A particle in a wavy disc with the harmonics 2, 3 and 4

A hard wall follows (ρ cos t, ρ sin t), with ρ = 1 + 0.1 cos 2t + 0.1 cos 3t − 0.05 cos 4t. Bound the lowest eigenvalue λ of the continuum −∇² inside.

Bounds, including those on the sums u and v, are rounded outwards (lower ones down, upper ones up). Percentages come from the printed bounds.

The area is 1.01125π, so Faber–Krahn gives λ ≥ 5.718. In polar coordinates, these two sums solve −∇²ψ = k²ψ exactly, for k = 2.39 and 2.54:

u = J₀(2.39r) − 0.02 J₁(2.39r) cos θ + 0.28 J₂(2.39r) cos 2θ + 0.64 J₃(2.39r) cos 3θ − 1.2 J₄(2.39r) cos 4θ
v = J₀(2.54r) + 0.01 J₁(2.54r) cos θ + 0.38 J₂(2.54r) cos 2θ + 0.49 J₃(2.54r) cos 3θ − 0.91 J₄(2.54r) cos 4θ

Along the part of the wall that symmetry doesn't repeat, with each term rounded to four decimals and left out if that gives zero:

t | r | u on the wall | v on the wall
0° | 1.150 | −0.1635 − 0.0085 + 0.1327 + 0.1684 − 0.1207 = 0.0084 | −0.2321 + 0.0037 + 0.1839 + 0.1445 − 0.1108 = −0.0108
15° | 1.132 | −0.1452 − 0.0085 + 0.1140 + 0.1155 − 0.0574 = 0.0184 | −0.2152 + 0.0037 + 0.1587 + 0.0993 − 0.0528 = −0.0063
30° | 1.075 | −0.0822 − 0.0083 + 0.0637 + 0.0485 = 0.0217 | −0.1558 + 0.0037 + 0.0897 + 0.0448 = −0.0176
45° | 0.979 | 0.0338 − 0.0075 − 0.0848 + 0.0708 = 0.0123 | −0.0421 + 0.0035 − 0.0742 + 0.0660 = −0.0468
60° | 0.875 | 0.1716 − 0.0057 − 0.0522 − 0.0920 + 0.0239 = 0.0456 | 0.0979 + 0.0028 − 0.0759 − 0.0815 + 0.0225 = −0.0342
75° | 0.818 | 0.2503 − 0.0030 − 0.0830 − 0.0551 − 0.0188 = 0.0904 | 0.1797 + 0.0015 − 0.1217 − 0.0490 − 0.0177 = −0.0072
90° | 0.850 | 0.2058 − 0.1008 − 0.0431 = 0.0619 | 0.1333 − 0.1470 − 0.0406 = −0.0543
105° | 0.959 | 0.0597 + 0.0028 − 0.1000 + 0.0808 − 0.0330 = 0.0103 | −0.0161 − 0.0013 − 0.1437 + 0.0709 − 0.0308 = −0.1210
120° | 1.075 | −0.0822 + 0.0048 − 0.0637 + 0.1469 + 0.0485 = 0.0543 | −0.1558 − 0.0022 − 0.0897 + 0.1273 + 0.0448 = −0.0756
135° | 1.121 | −0.1329 + 0.0063 + 0.1131 + 0.1111 = 0.0976 | −0.2038 − 0.0028 + 0.0975 + 0.1022 = −0.0069
150° | 1.075 | −0.0822 + 0.0083 + 0.0637 + 0.0485 = 0.0383 | −0.1558 − 0.0037 + 0.0897 + 0.0448 = −0.0250
165° | 0.991 | 0.0191 + 0.0102 + 0.1032 − 0.0870 − 0.0369 = 0.0086 | −0.0567 − 0.0048 + 0.1476 − 0.0761 − 0.0343 = −0.0243
180° | 0.950 | 0.0715 + 0.0109 + 0.1144 − 0.1118 − 0.0638 = 0.0212 | −0.0042 − 0.0052 + 0.1646 − 0.0982 − 0.0596 = −0.0026

A fine grid with a bound on the second derivative proves u ≥ 0.0079 and v ≤ −0.0026 on the whole wall. As v(0) = 1, a nodal domain of v lies inside, so λ ≤ 2.54² = 6.4516. If u were negative somewhere inside, that nodal domain would have the level 2.39², and so by Faber–Krahn an area of at least 1.012π. The area 1.01125π is too small. So u is positive, and by Barta λ ≥ 2.39² = 5.7121, which falls short of the first bound. Linear programs for the coefficients, which must leave a margin for the gaps in the grid, give:

highest order | lower | upper | gap/upper | time
0 | 4.37 | 8.68 | 50% | 0.3 s
1 | 4.50 | 8.24 | 45% | 0.2 s
2 | 4.81 | 7.31 | 34% | 0.3 s
4 | 5.80 | 6.40 | 9.4% | 0.4 s
7 | 5.98 | 6.21 | 3.7% | 0.5 s
11 | 6.050 | 6.134 | 1.4% | 0.7 s
17 | 6.077 | 6.106 | 0.47% | 1.0 s

The best lower bound, 6.077, beats Faber–Krahn by 6.3%.